Relaxation rate of a facilitated spin chain with a softened constraint

In equilibrium the sites of an infinite chain independently hold 0 or 1, with probabilities 1/4 and 3/4. Site i is redrawn at rate 1 if at least one of the sets {i − 1, i + 1}, {i − 1, i + 2}, {i + 1, i + 3} and {i + 2, i + 3} holds only 1's, and at rate 1/20 otherwise. Bound the generator's gap Δ.

All bounds are rounded outwards (lower ones down, upper ones up). The percentage width comes from the printed bounds, as does the percentage after “at least”, which is rounded down.

Minus the generator is H = Σhᵢ, where hᵢ = g(1 − average over site i), and the rate g depends on the context, which is written with a dot for that site. Comparison with independent sites gives Δ ≥ 1/20.

On 2 free sites (in parentheses) between fixed ones, the slowest blocks of H are
0(00,01,10,11)000 (and 1 more with this spectrum): [[6,−3,−3,0], [−1,4,0,−3], [−1,0,4,−3], [0,−1,−1,2]]/80, eigenvalues 0, 1/20 (×2), 1/10
0(00,01,10,11)010 (and 1 more with this spectrum): [[6,−3,−3,0], [−1,61,0,−60], [−1,0,61,−60], [0,−20,−20,40]]/80, characteristic polynomial x(80x − 61)(80x² − 107x + 8), eigenvalues 0, 0.0795, 61/80, 1.26
0(00,01,10,11)011 (and 4 more with this spectrum): [[63,−60,−3,0], [−20,80,0,−60], [−1,0,61,−60], [0,−20,−20,40]]/80, characteristic polynomial x(x − 1)(80x² − 164x + 65), eigenvalues 0, (41 − √381)/40, 1, (41 + √381)/40
0(00,01,10,11)100 (and 2 more with this spectrum): [[6,−3,−3,0], [−1,4,0,−3], [−1,0,61,−60], [0,−1,−20,21]]/80, characteristic polynomial x(20x − 1)(1600x² − 1760x + 141), eigenvalues 0, 1/20, (22 − 7√7)/40, (22 + 7√7)/40
0(00,01,10,11)101: [[63,−60,−3,0], [−20,23,0,−3], [−1,0,61,−60], [0,−1,−20,21]]/80, eigenvalues 0, 1/20, 1, 21/20

On 3 free sites, the slowest blocks of H are
0(000,001,010,011,100,101,110,111)000 (and 1 more with this spectrum): [[9,−3,−3,0,−3,0,0,0], [−1,7,0,−3,0,−3,0,0], [−1,0,7,−3,0,0,−3,0], [0,−1,−1,5,0,0,0,−3], [−1,0,0,0,7,−3,−3,0], [0,−1,0,0,−1,62,0,−60], [0,0,−1,0,−1,0,5,−3], [0,0,0,−1,0,−20,−1,22]]/80, characteristic polynomial x(20x − 1)²(10x − 1)²(64000x³ − 80000x² + 15440x − 751), eigenvalues 0, 1/20 (×2), 0.0787, 1/10 (×2), 0.145, …
0(000,001,010,011,100,101,110,111)010: [[9,−3,−3,0,−3,0,0,0], [−1,64,0,−60,0,−3,0,0], [−1,0,64,−60,0,0,−3,0], [0,−20,−20,43,0,0,0,−3], [−1,0,0,0,7,−3,−3,0], [0,−1,0,0,−1,62,0,−60], [0,0,−1,0,−1,0,62,−60], [0,0,0,−1,0,−20,−20,41]]/80, characteristic polynomial x(20x − 1)(80x − 61)(16x − 13)(80x² − 107x + 8)(1600x² − 2300x + 271), eigenvalues 0, 1/20, 0.0795, 0.129, 61/80, …

Upper bounds. A test function Σₓe^(ikx)uₓ gives Δ ≤ f/S, its Dirichlet form over its variance, per site. Below, [w] is 1 where the string w occurs and 0 elsewhere. For u = [0000] at k = 0, f sums probability × rate × |change|² over one direction of each move that contributes: 000(1→0)000 3/16384 × 1/80 × 16; 000(1→0)001 9/16384 × 1/80 × 9; 000(1→0)010 9/16384 × 1/80 × 4; 000(1→0)011 27/16384 × 1/4 × 4; 000(1→0)100 9/16384 × 1/80 × 1; 000(1→0)101 27/16384 × 1/4 × 1; 000(1→0)110 27/16384 × 1/80 × 1; 000(1→0)111 81/16384 × 1/4 × 1; 100(1→0)000 9/16384 × 1/80 × 9; 100(1→0)001 27/16384 × 1/80 × 4; 100(1→0)010 27/16384 × 1/80 × 1; 100(1→0)011 81/16384 × 1/4 × 1; 10(1→0)000 9/4096 × 1/80 × 4; 10(1→0)001 27/4096 × 1/80 × 1; 1(1→0)000 9/1024 × 1/80 × 1. S is the Fourier sum of the covariances at all distances, and both come from unrounded values. The best few distinct bounds from each length of string, with k the best multiple of π/2 or π/3 for each u:
u | mean | covariance at distance 0, 1, … | k | S | f | Δ ≤
[0] | 1/4 | 3/16 | 0 | 3/16 | 0.1659 | 0.885
[00] | 1/16 | 15/256, 3/256 | 0 | 21/256 | 1659/20480 | 79/80
[01] | 3/16 | 39/256, −9/256 | π | 57/256 | 0.21954 | 0.987
[000] | 1/64 | 63/4096, 15/4096, 3/4096 | 0 | 99/4096 | 1287/65536 | 13/16
[101] | 9/64 | 495/4096, −81/4096, 27/4096 | π | 711/4096 | 0.174 | 1.01
[0000] | 1/256 | 255/65536, 63/65536, 15/65536, 3/65536 | 0 | 417/65536 | 0.00515 | 0.810
[00000] | 1/1024 | 0.000976, 0.000243, 0.0000601, 0.0000143, … | 0 | 0.001616 | 0.001349 | 0.835
[000000] | 1/4096 | 0.000244, 0.0000610, 0.0000152, 3.76×10⁻⁶, … | 0 | 0.0004061 | 0.0003525 | 0.869
Optimizing u on 2, 3, 7, 9 sites (2, 4, 64, 256 parameters, 0.5 s) gives Δ ≤ 0.835, 0.703, 0.530, 0.513 at k = 0.

Lower bounds. Let εₘ be the least nonzero level of m consecutive terms with the worst fixed boundary. Terms more than 3 apart commute, so their products are ≥ 0, and ‖h‖ ≤ 1. Squaring the block and adding its translates, as Knabe did, then gives Δ ≥ (mεₘ − 3²)/(m − 3), which no length below makes positive. More flexibly, a semidefinite program makes Σᵢⱼhᵢhⱼ/(m − |i − j|) − γΣhᵢ/m + Y⊗1 − 1⊗Y ≥ 0 on the block, where Y acts on the excited states of m − 1 terms, within each class of strings that they connect. Over all translates Y cancels and only distant products are missing, so H² ≥ γH and Δ ≥ γ.
m | largest matrix | εₘ ≥ | that boundary | unknowns in Y | γ | seconds
4 | 16 | 1/20 | 0…000 | 448 | 0.163 | 0.2
5 | 32 | 1/20 | 0…000 | 1920 | 0.225 | 2
6 | 64 | 1/20 | 0…000 | 7936 | 0.280 | 95
7 | 128 | 0.049999 | 0…000 | – | not run | 0.2
8 | 256 | 0.049999 | 0…000 | – | not run | 0.5

What mattered at m = 5. Each version of that inequality is limited by a worst block state (uncertified), whose products at distance 0, 1, … add up to about the best γ, in units of its energy. With Y = 0 it has 52, 1, 7, 39, 1% of its energy on successive terms, whereas Y forces equal shares.
version | % of its energy in the leading contexts | products by distance | γ
Y = 0 | 1·110: 29, 0·111: 25, 0·011: 13, 1·010: 8, the rest: 25 | 0.870, −0.147, −0.043, −0.784, 0.006 | none
no products beyond distance 3 | 0·000: 26, 0·010: 20, 0·100: 20, 1·001: 12, the rest: 22 | 0.097, 0.020, 0.027, 0.021 | 0.165
full | 0·000: 34, 0·010: 16, 0·100: 16, 1·000: 14, the rest: 20 | 0.083, 0.029, 0.033, 0.029, 0.052 | 0.225

So 0.280 ≤ Δ ≤ 0.513, a width of 45% of the upper bound. The level ε₈ ≤ 0.050001, with ≈0, ≈0, ≈0, ≈0, ≈0, ≈0, ≈0, 100% of its energy on successive terms (averaged over its degenerate states), lies at least 82% below Δ: the ends put it inside the bulk gap.